Which of these steps are valid? Checking proposed lower bounds for the ¹P° energy of Ni²⁴⁺

In Ni²⁴⁺, N = 4 electrons move around a fixed nucleus of charge Z = 28. In atomic units their nonrelativistic Hamiltonian is H = Σ h_i + Σ 1/r_ij, with h = −½∇² − Z/r and the second sum over the 6 pairs. We bound E, the lowest energy with total spin S = 0, orbital angular momentum L = 1 and odd parity, in the continuum and not just in a basis set. H conserves those and the z components of S and L, so we fix them all. States and levels of H always mean those of this sector. Working is shown rounded, but the final bounds have been verified in interval arithmetic from the exact integrals. Bounds on E are rounded outwards, and other bounds may be too. Some working uses unrounded values, so its last digits may not match, and a number printed as zero may only be small.

Shells and pairs
The levels of h are −Z²/2n², which is −392 for the K shell (1s) and −98 for the L shell (2s and 2p). Call everything orthogonal to them external, or X. There h ≥ −Z²/18 = −43.6. The lowest occupation of the shells is K²L², with a one-electron energy of −(5/4)Z² = −980. Its only ¹P° term comes from the configuration 1s² 2s 2p. Call it Φ. Here are the hydrogenic pair states, with the mean number of pairs that Φ has in each.
pair | number | ⟨r₁₂⟩ | ⟨1/r₁₂⟩
1s² ¹S | 1 | 0.07812 | 17.50
1s2s ¹S | 1/2 | 0.2204 | 6.491
1s2s ³S | 3/2 | 0.2236 | 5.262
1s2p ¹P° | 1/2 | 0.1824 | 7.276
1s2p ³P° | 3/2 | 0.1922 | 6.320
2s2p ¹P° | 1 | 0.2402 | 5.359

The upper bound
Summed over the pairs, the repulsion is 17.50 + (1/2)·6.491 + (3/2)·5.262 + (1/2)·7.276 + (3/2)·6.320 + 5.359 = 47.1, so the hydrogenic state has the energy −932.9. With Z − q in place of Z in its orbitals, it has −(5/4)(Z² − q²) + 1.683(Z − q). That is least at q = 0.673, and gives E ≤ −933.4. Hydrogenic orbitals with the separate charges 27.7 for 1s, 26.7 for 2s and 26.1 for 2p, made orthogonal in order of n, give E ≤ −933.8.

A valid lower bound to start from
Bazley's inequality says that 1/r₁₂ ≥ Π(Π r₁₂ Π)⁻¹Π for any projector Π on pair states. For each pair we may choose Π according to where the other electrons are, since that commutes with everything that acts on the pair. Take Π to project on the KK, KL or LL pair states, whichever makes the number of K electrons 2. The resulting Hamiltonian conserves the occupation of the shells. With two K electrons, each pair within the K and L shells keeps a repulsion of 1/⟨r₁₂⟩. All other pairs keep nothing.

Φ keeps a repulsion of 12.80 + (1/2)·4.538 + (3/2)·4.472 + (1/2)·5.481 + (3/2)·5.203 + 4.163 = 36.5, which gives an energy of −943.5. Each other occupation that occurs in the sector has a floor under its energy.
occupation | one-electron energy ≥ | lowest term | repulsion kept | floor
K²LX | −925.6 | 1s² 2s ²S | 21.8 | −903.8
K²X² | −871.1 | 1s² ¹S | 12.8 | −858.3
Of the remaining occupations that symmetry doesn't rule out, KL³ has the lowest floor, −686.0.
So −943.6 ≤ E ≤ −933.8. Here, as exercises, are some proposals for other steps that a proof might take. We set them knowing the answers, and any of them may be wrong on purpose. An operator inequality has to hold in every state, so one test function can refute it, but only an argument can confirm it.

Proposal 1
Let μ and σ² be the mean and variance of H in Φ. Some level lies within σ of μ, so E ≥ μ − σ.
Check: Here μ = −932.9 and σ² = 352. The claim is E ≥ −951.7. But the level within σ of μ needn't be the lowest, unless the second level is above μ + σ = −914.1. What we have proved is that H is at least −903.8 on the sector's states orthogonal to Φ, so by the min-max principle its second level is at least that. So the step is valid here. With that floor as β, Temple's inequality E ≥ μ − σ²/(β − μ) gives E ≥ −945.0.

Proposal 2
For the pair state ψ = 1s2p ³P°, use 1/r₁₂ ≥ w|ψ⟩⟨ψ| with w = ⟨r₁₂⟩/⟨r₁₂²⟩.
Check: Here w = 0.1922/0.04351 = 4.42. The sharpest test is the function f = r₁₂ψ, for which the left side is ⟨f|1/r₁₂|f⟩ = ⟨r₁₂⟩ = 0.192 and the right side is w⟨r₁₂⟩² = 0.163. So the step is valid, and follows from Bazley's inequality, which keeps 1/0.1922 = 5.20.

Proposal 3
Let each K electron screen the others like a point charge of 1. That is, for a pair with exactly one electron in the 1s orbital, take the mean of 1/r₁₂ to be at least the other electron's mean of 1/r.
Check: An L electron has ⟨1/r⟩ = Z/4. So the KL pairs of Φ would need a repulsion of at least 28.0, and have (1/2)·6.491 + (3/2)·5.262 + (1/2)·7.276 + (3/2)·6.320 = 24.3. So the step is false, even in Φ. No positive charge would do, since an electron close to the nucleus has any large 1/r, while the potential of the 1s cloud never exceeds 28.

Proposal 4
Keep part of the repulsion in all the other pair states too. With ψ = 1s² ¹S, V = 1/r₁₂ and Q = 1 − |ψ⟩⟨ψ|, use V ≥ 12.8|ψ⟩⟨ψ| + 0.5QVQ.
Check: Bazley's loss Δ = 17.50 − 1/0.07812 = 4.70 is a Schur complement: it is what the coupling QVψ costs when all of QVQ is there to resist it. With only 0.5 of QVQ left, the cost is Δ/0.5 = 9.40, and it is reached by f = [1 + c(r₁₂ − ⟨r₁₂⟩)]ψ with c = 1/(0.5⟨r₁₂⟩) = 25.6. So ψ can keep up to 8.100, and the step is false.

Proposal 5
Raise the floor under external d electrons. Count the d orbitals χ with radial part r² exp(−7.9r) along with the K and L shells. Then every d orbital orthogonal to all of these has ⟨h⟩ ≥ −24.9.
Check: χ has the weight 0.953 in 3d, at −43.6, and 0.041 in 4d, at −24.5. The combination of those two that is orthogonal to χ has ⟨h⟩ = −(0.041·43.6 + 0.953·24.5)/0.994 = −25.3. So the step is false. In the other direction, an orbital orthogonal to χ has a weight of at most 1 − 0.953 in 3d, and the rest is at −24.5 or above. So ⟨h⟩ ≥ −25.5 is valid.

Proposal 6
The same floors, taken over all terms, show that the ground-state energy of Ni²⁵⁺ is at least −860.3. One more electron has h ≥ −392, and its repulsion is positive, so E ≥ −1252.3.
Check: For each position of the last electron, the state is antisymmetric in the other three, so their bound applies. So the step is valid. But it forgets the Pauli principle between the last electron and the others, and puts it in the full K shell, which costs (3/8)Z² = 294.

Proposal 7
Bound the repulsion from above by the kinetic energy, so as to control a term of the wrong sign. For singlet pairs such as 1s2s ¹S, use 1/r₁₂ ≤ 0.036(−½∇₁² − ½∇₂²) + 5.6.
Check: In that state the two sides are 6.49 and 23.2. The pair's kinetic energy is that of its centre of mass, which can be as small as we like, plus −∇² in the relative position. A singlet's relative motion has even angular momentum, at least l = 0. So we need the lowest such level of the hydrogenic operator −0.036∇² − 1/r, which is −1/(4·0.036) = −6.94, to be at least −5.6. The step is false.